Order of two Bloch levels at H in a body-centred cubic lattice with space group I4̄3m

A particle in the infinite continuum has H = −∇² + V, with

V = −2.5 C₁
C₁ = sin 2x sin y sin z + cyclic

Lengths are in units of a/2π and energies of (2πħ/a)²/2m, for a cube of side a. Reciprocal vectors G = (h, j, l) have integer entries with h + j + l even, and |G|² = h² + j² + l².

At Bloch vector k = (1, 0, 0), sector A is even under (x, y, z) → (−z, y, −x), and odd under (z, y, x). Sector B is even under (−y, −x, z), (−z, y, −x) and (y, x, z). Bound their lowest levels, E_A and E_B, and Δ = E_B − E_A. “+ cyclic” adds the two images, under x → y → z → x, of all the terms before it in its sum.

Bounds are rounded outwards (lower ones down, upper ones up). Percentages, and bounds on Δ for this V, come from the printed numbers.

Term by term V ≥ −(2.5×3) = −7.5, and subdividing the cell proves V ≥ v = −4.88.

Sector A has symmetrized waves of kinetic energy 1, 3, 3, …, of which 20 are needed.

function | kinetic energy t | mean square
f₁ = sin x − sin z | 1 | 1
f₂ = sin(x − z) sin y | 3 | 1/4
f₃ = sin 2x sin y − sin y sin 2z | 5 | 1/2
f₄ = sin 2x cos y − cos y sin 2z | 5 | 1/2
f₅ = sin(2x + z) − sin(x + 2z) | 5 | 1
f₆ = sin x sin 2y − sin 2y sin z | 5 | 1/2
f₇ = sin x cos 2y − cos 2y sin z | 5 | 1/2
f₈ = sin 3x − sin 3z | 9 | 1
f₉ = sin(2x + z) sin 2y − sin(x + 2z) sin 2y | 9 | 1/2
f₁₀ = sin(2x + z) cos 2y − sin(x + 2z) cos 2y | 9 | 1/2
f₁₁ = sin(2x − z) sin 2y + sin(x − 2z) sin 2y | 9 | 1/2
f₁₂ = sin(2x − 2z) sin y | 9 | 1/4
f₁₃ = sin(2x − 2z) cos y | 9 | 1/4
f₁₄ = sin(3x + z) sin y − sin(x + 3z) sin y | 11 | 1/2
f₁₅ = sin(3x − z) sin y + sin(x − 3z) sin y | 11 | 1/2
f₁₆ = sin 3x cos 2y − cos 2y sin 3z | 13 | 1/2
f₁₇ = sin(3x − 2z) + sin(2x − 3z) | 13 | 1
f₁₈ = sin 2x cos 3y − cos 3y sin 2z | 13 | 1/2
f₁₉ = sin(3x − 2z) cos 2y + sin(2x − 3z) cos 2y | 17 | 1/2
f₂₀ = sin(2x − 2z) cos 3y | 17 | 1/4

C₁f₁ = −(1/2) f₂ − (1/2) f₃ − (1/2) f₆ − (1/4) f₉ + (1/4) f₁₁ + (1/2) f₁₂ − (1/4) f₁₄ + (1/4) f₁₅
Vf₁ = 1.25 f₂ + 1.25 f₃ + 1.25 f₆ + 0.625 f₉ − 0.625 f₁₁ − 1.25 f₁₂ + 0.625 f₁₄ − 0.625 f₁₅
C₁f₂ = −(1/8) f₁ − (1/8) f₄ − (1/8) f₅ + (1/8) f₇ − (1/8) f₈ + (1/8) f₁₀ + (1/8) f₁₃ + (1/8) f₁₆ + (1/8) f₁₇ + (1/8) f₁₈ − (1/8) f₁₉ − (1/8) f₂₀
Vf₂ = 0.3125 f₁ + 0.3125 f₄ + 0.3125 f₅ − 0.3125 f₇ + 0.3125 f₈ − 0.3125 f₁₀ − 0.3125 f₁₃ − 0.3125 f₁₆ − 0.3125 f₁₇ − 0.3125 f₁₈ + 0.3125 f₁₉ + 0.3125 f₂₀

So f₁ has energy θ = 1, and squared couplings (after normalization) w₂ = 1.25²/4 = 0.390625, w₃ = 1.25²/2 = 0.78125, w₆ = 1.25²/2 = 0.78125, w₉ = 0.625²/2 = 0.1953125, w₁₁ = 0.625²/2 = 0.1953125, w₁₂ = 1.25²/4 = 0.390625, w₁₄ = 0.625²/2 = 0.1953125 and w₁₅ = 0.625²/2 = 0.1953125. Orthogonal to f₁ and f₂, H ≥ t + v ≥ 3 − 4.88 = −1.88. So E = −1.89 is a lower bound if the Schur complement of H − E on f₁ and f₂ is nonnegative. Each other function lowers that by at most the product of its couplings over t + v − E, which leaves [[a, b], [b, c]], with
a = 2.89 − 1.5625/2.01 − 0.78125/6.01 − 0.390625/8.01 ≥ 1.933
c = 1.2225 − 0.1953125/2.01 − (175/1024)/6.01 − 0.1953125/10.01 − (75/1024)/14.01 ≥ 1.072
b = 0.3125
As a > 0 and ac ≥ b², E_A ≥ −1.89. From above, f₁ + u f₂ has energy (1 + 0.625 u + 0.75 u²)/(1 + 0.25 u²), and u = −0.57 gives E_A ≤ 0.83.

Sector B starts at t = 1, 3, 3, …, of which nine are needed.

function | t | mean square
g₁ = cos x + cos y + cos z | 1 | 3/2
g₂ = sin x sin y sin z | 3 | 1/8
g₃ = cos 2x cos y + cos 2x cos z + cyclic | 5 | 3/2
g₄ = cos 3x + cos 3y + cos 3z | 9 | 3/2
g₅ = cos 2x cos 2y cos z + cyclic | 9 | 3/8
g₆ = sin 2x sin 2y sin z + cyclic | 9 | 3/8
g₇ = sin 3x sin y sin z + cyclic | 11 | 3/8
g₈ = cos 3x cos 2y + cos 3x cos 2z + cyclic | 13 | 3/2
g₉ = cos 3x cos 2y cos 2z + cyclic | 17 | 3/8

C₁g₁ = (3/2) g₂ + g₆ + (1/2) g₇
Vg₁ = −3.75 g₂ − 2.5 g₆ − 1.25 g₇
C₁g₂ = (1/8) g₁ − (1/8) g₃ − (1/8) g₄ + (1/8) g₅ + (1/8) g₈ − (1/8) g₉
Vg₂ = −0.3125 g₁ + 0.3125 g₃ + 0.3125 g₄ − 0.3125 g₅ − 0.3125 g₈ + 0.3125 g₉

Here θ = 1, and w₂ = 3.75²/12 = 1.171875, w₆ = 2.5²/4 = 1.5625 and w₇ = 1.25²/4 = 0.390625. Keeping g₁ and g₂, with E = −1.89 below 3 − 4.88:
a = 2.89 − 1.5625/6.01 − 0.390625/8.01 ≥ 2.581
c = 0.4075 − (25/256)/2.01 − (125/1024)/6.01 − (25/256)/10.01 − (25/1024)/14.01 ≥ 0.327
b = −0.3125
As a > 0 and ac ≥ b², E_B ≥ −1.89. From above, g₁ + u g₂ has energy (1 − 0.625 u + 0.25 u²)/(1 + (1/12) u²), and u = 1.5 gives E_B ≤ 0.53.

So far −2.72 ≤ Δ ≤ 2.42, which leaves the order open. Now let P project on a sector's n functions of least kinetic energy, listed above or not. Ritz's upper bound ignores the rest. Schur's lower bound keeps the couplings to them, but lowers V to −4.88 among them. Aronszajn's lowers W = V + 4.88 ≥ 0 to WP(PWP)⁻¹PW, and also bounds the second level, which Temple's inequality needs.

sector | n | Ritz (upper) | Schur | Aronszajn | Temple | (upper − best lower)/splitting | time
A | 1 | 1.00 | −2.07 | −1.95 | no bound | 5240% | 4 ms
A | 3 | 0.83 | −0.97 | −0.68 | no bound | 2682% | 4 ms
A | 9 | 0.44 | 0.10 | 0.14 | −0.40 | 533% | 4 ms
A | 22 | 0.290 | 0.247 | 0.250 | 0.108 | 71% | 6 ms
A | 58 | 0.2614 | 0.2599 | 0.2600 | 0.2489 | 2.5% | 12 ms
A | 145 | 0.2602115 | 0.2602036 | 0.2602037 | 0.2600778 | 0.014% | 42 ms
A | 326 | 0.26020445 | 0.26020444 | 0.26020443 | 0.26020428 | 1.8×10⁻⁵% | 0.2 s
B | 1 | 1.00 | −2.28 | −2.04 | no bound | 5399% | 4 ms
B | 3 | 0.53 | −0.49 | −0.27 | no bound | 1421% | 4 ms
B | 7 | 0.264 | 0.161 | 0.167 | −0.052 | 172% | 4 ms
B | 17 | 0.2057 | 0.2035 | 0.2036 | 0.1880 | 3.7% | 5 ms
B | 38 | 0.2039103 | 0.2039016 | 0.2039018 | 0.2037698 | 0.015% | 7 ms
B | 85 | 0.20390245 | 0.20390244 | 0.20390243 | 0.20390238 | 1.8×10⁻⁵% | 14 ms

Hence −0.05630201 ≤ Δ ≤ −0.05630199, and B is lower. Among all the levels at this k (uncertified), E_A is shared by bands 2 to 4 and E_B is band 1.

First-order perturbation theory gives Δ = 0, missing the splitting. Second order gives 1 − 0.390625/2 − 1.5625/4 − 0.78125/8 − 0.390625/10 ≈ 0.2773 for A, which is provably too high, by about 30% of |Δ|. For B it gives 1 − 1.171875/2 − 1.5625/8 − 0.390625/10 ≈ 0.1797, which is provably too low, by about 43% of |Δ|.

With λV in place of V, the two unrounded second-order sums predict Δ ≈ −0.09766 λ².

λ | predicted | certified Δ
−1 | −0.0977 | [−0.0564, −0.0563]
0.25 | −0.00610 | [−0.00590, −0.00589]
0.5 | −0.0244 | [−0.0213, −0.0212]
1 | −0.0977 | [−0.0564, −0.0563]
2 | −0.391 | [−0.0621, −0.0620]
4 | −1.56 | [−0.0188, −0.0186]